Stability against breakup of charges (−2, +3, −3, +2) of masses (10, 5, 1.5, 1) in a plane

Four point charges move in a continuous plane, with H = Σ pᵢ²/2mᵢ + Σᵢ<ⱼ qᵢqⱼ/rᵢⱼ and ħ = 1. Particles 1 to 4 have charges −2, +3, −3, +2 and masses 10, 5, 1.5, 1. E is the bottom of the spectrum, at zero total momentum. Labels such as 12 name groups of particles. Is there a bound state, and by how much?

All bounds are rounded outwards (lower ones down, upper ones up), with T and the required −V rounded up. Percentages come from the printed numbers and, except the first trial function's, are rounded down.

By the HVZ theorem the continuum starts at the lowest breakup into two fragments. A trial energy proves binding only against lower bounds on those. A fragment with no attraction counts as 0, and a pair with attraction −g/r and ν = 1/mᵢ + 1/mⱼ has −2g²/ν. Triples are bounded below by a verified local energy (Barta) or by their pairs. Upper bounds come from Gaussians or from their own breakups. Rounded outwards:
12: g = 6, ν = 0.3, energy −240
14: g = 4, ν = 1.1, energy [−29.10, −29.09]
23: g = 9, ν = 13/15, energy [−186.93, −186.92]
34: g = 6, ν = 5/3, energy −43.2
123: [−279.41, −278.10], at least 15% below its pair 12
124: [−240.41, −240.00], not shown to be below its pair 12
134: [−43.26, −43.20], not shown to be below its pair 34
234: [−187.40, −186.92], not shown to be below its pair 23

The breakups are:
fragments | their charges | energy
12 + 34 | +1, −1 | −283.2
123 + 4 | −2, +2 | [−279.41, −278.10]
124 + 3 | +3, −3 | [−240.41, −240.00]
14 + 23 | 0, 0 | [−216.03, −216.01]
234 + 1 | +2, −2 | [−187.40, −186.92]
134 + 2 | −3, +3 | [−43.26, −43.20]
13 + 24 | −5, +5 | 0
The lowest is 12 + 34. If the lowest breakup has oppositely charged fragments, their 1/r tail binds them. So it's enough to get below the breakups whose fragments aren't oppositely charged, which lie at or above −216.03 (14 + 23). The fragments 12 + 34 already do, so the system is bound whatever a trial function gives.

A first trial function is exp(−Σ aᵢⱼrᵢⱼ²), with a₁₂ = 620, a₁₄ = 3.5, a₂₃ = 13, a₃₄ = 15 and the rest zero. Its kinetic energy is Σaν ≈ (620 × 0.3 + 3.5 × 1.1 + 13 × 13/15 + 15 × 5/3) ≈ 226. Each ⟨1/r⟩ is √(2π/Ω), where Ω is the pair's resistance in a network of conductances aᵢⱼ: Ω₁₂ = 0.001607, Ω₁₃ = 0.06422, Ω₁₄ = 0.09627, Ω₂₃ = 0.06319, Ω₂₄ = 0.09574, Ω₃₄ = 0.05635. The potential energy is −6 × 62.53 + 6 × 9.891 − 4 × 8.079 − 9 × 9.972 + 6 × 8.101 − 6 × 10.56 ≈ −453. The total, about −227, is 20% short of −283.20.

Sums of such Gaussians, with every aᵢⱼ locally optimized as a random search adds terms, under a growing cap on their widths, give in ball arithmetic the upper bounds U. Margins are relative, and rounded down.
Gaussians | U | margin below −283.20 | seconds
1 | −227 | −19.9% | 0.02
3 | −276 | −2.55% | 0.05
8 | −297 | 4.87% | 0.2
20 | −304.31 | 7.45% | 0.6
60 | −306.44 | 8.20% | 1.5
200 | −306.68 | 8.29% | 7.1

U first passes −283.20 with eight Gaussians. The system is bound, by at least 23.4. A separate splitting of H into triples gives E ≥ −323.1, so the binding energy is at most 39.9.

In the last trial state (⟨1/r⟩ is rounded so as to raise the energy, and ⟨r⟩ is uncertified):
pairs | qᵢqⱼ | ⟨1/r⟩ | ⟨r⟩ | ⟨r⟩ of the pair alone
12 | −6 | 74.708 | 0.0279 | 0.0250
13 | +6 | 17.844 | 0.0983 | –
14 | −4 | 10.384 | 0.168 | 0.138
23 | −9 | 23.555 | 0.0934 | 0.0481
24 | +6 | 9.7700 | 0.169 | –
34 | −6 | 12.877 | 0.155 | 0.139
Its potential energy is thus V ≤ −613.35, and its kinetic energy is found to be T ≤ 717.10/m₁ + 764.65/m₂ + 88.428/m₃ + 23.096/m₄. For other masses the same state, best dilated, gives E ≤ −V²/(4T). That proves binding if it's below each breakup whose fragments don't have opposite charges, since a 1/r tail binds any that do. For example:
change | T | E ≤ | those breakups ≥ | verdict
m₁ × 0.8 | 324.62 | −289.7 | −215.4 (14 + 23) | bound
m₁ × 1.25 | 292.35 | −321.7 | −216.6 (14 + 23) | bound
m₂ × 0.8 | 344.93 | −272.6 | −205.9 (14 + 23) | bound
m₂ × 1.25 | 276.11 | −340.6 | −225.1 (14 + 23) | bound
m₃ × 0.8 | 321.43 | −292.5 | −185.9 (14 + 23) | bound
m₃ × 1.25 | 294.90 | −318.9 | −250.0 (14 + 23) | bound
m₄ × 0.8 | 312.47 | −300.9 | −210.7 (14 + 23) | bound
m₄ × 1.25 | 302.07 | −311.3 | −222.5 (14 + 23) | bound
At the original masses it's enough that −V ≥ 589.43 > √(4 × 306.69 × 283.20). The repulsions add up to at most 165.7 and can only raise thresholds, so they could all be 14% stronger.